A stack of four layers of electrons and holes

Fermions with the Coulomb interaction fill parallel planes, each with density 1/(πr_s²) and a neutralizing background in that plane, with no tunnelling. In Hartree units, we bound the ground-state energy per particle, ε, for d = 20, 40 and 100.

Layer | Height z | Charge | r_s | Flavours | Mass
1 | 0 | −1 | 40 | 2 | 5
2 | d | 1 | 30 | 6 | 1
3 | 2d | −1 | 30 | 2 | 1
4 | 3d | −1 | 60 | 2 | 5

Bounds on ε are rounded outwards (lower ones down, upper ones up). Gaps and the trial's gain come from the printed numbers.

A layer with ν flavours has kinetic energy at least t = 1/(ν m r_s²), and its Fermi sea has the exchange energy −8/(3π√ν r_s). From above, each layer is independently a sea, a polarized sea or a crystal (a polarized determinant of Gaussians on a triangular lattice). Let x be its share of the particles.

Layer | Share x | t | Exchange | Best state | Kinetic | Potential
1 | 9/45 | 0.0000625 | −0.0150 | crystal | 0.000778 | −0.02682
2 | 16/45 | 0.000185 | −0.0116 | crystal | 0.00308 | −0.03426
3 | 16/45 | 0.000556 | −0.0200 | crystal | 0.00308 | −0.03426
4 | 4/45 | 0.0000278 | −0.0100 | crystal | 0.000481 | −0.01804
So Σxt = 0.000278 and ε ≤ −0.0289.

From below (Onsager, Lieb–Narnhofer), smear each charge of layer i, and its background, over a ball of radius Rᵢ, and let zᵢⱼ be the layers' distances. By Newton's theorem that can only lower repulsion, and leaves attraction alone if Rᵢ + Rⱼ ≤ zᵢⱼ. The smeared energy is positive, once the self-energies 3x/(5R) are added. A sheet's potential is −2πn|z|, so unsmearing the backgrounds costs xᵢ⟨|zᵢⱼ + h − h′| − zᵢⱼ⟩/r_s,j² for each ordered pair of layers, h and h′ being heights in their balls. Within a layer that's 18xR/(35r_s²). For hollow shells 3/5 and 18/35 become 1/2 and 2/3.

d = 20 | 1 | 2 | 3 | 4
R | 11.1 | 8.9 | 11.1 | 31.1
R/r_s | 0.28 | 0.30 | 0.37 | 0.52
self-energy | 0.010811 | 0.023970 | 0.019219 | 0.001715
own background | 0.000714 | 0.001808 | 0.002255 | 0.000395
Opposite charges about touch for 1–2 (11.1 + 8.9 ≤ 20), 2–3 (8.9 + 11.1 ≤ 20) and 2–4 (8.9 + 31.1 ≤ 40). The overlap 3–4 (11.1 + 31.1 > 20) costs 0.000195. So ε ≥ 0.000278 − 0.055715 − 0.005172 − 0.000195, which certifies −0.0609.

d = 40 | 1 | 2 | 3 | 4
R | 21.7 | 18.3 | 21.7 | 46.9
R/r_s | 0.54 | 0.61 | 0.72 | 0.78
self-energy | 0.005530 | 0.011658 | 0.009831 | 0.001137
own background | 0.001395 | 0.003718 | 0.004409 | 0.000596
Opposite charges about touch for 1–2 (21.7 + 18.3 ≤ 40) and 2–3 (18.3 + 21.7 ≤ 40). The overlap 3–4 (21.7 + 46.9 > 40) costs 0.000095. So ε ≥ 0.000278 − 0.028156 − 0.010118 − 0.000095, which certifies −0.0381.

d = 100 | 1 | 2 | 3 | 4
R | 43 | 32 | 32 | 65
R/r_s | 1.1 | 1.1 | 1.1 | 1.1
self-energy | 0.002791 | 0.006667 | 0.006667 | 0.000821
own background | 0.002764 | 0.006502 | 0.006502 | 0.000825
No two layers' balls overlap. So ε ≥ 0.000278 − 0.016946 − 0.016593, which certifies −0.0333.

ε ≥ | d = 20 | d = 40 | d = 100
equal shells | −0.0560 (R = 10) | −0.0373 (R = 20) | −0.0352 (R = 28)
unequal shells | −0.0534 | −0.0366 | −0.0346
unequal balls | −0.0609 | −0.0381 | −0.0333
best gap/0.0292, the trial's gain over Σxt | 84% | 26% | 15%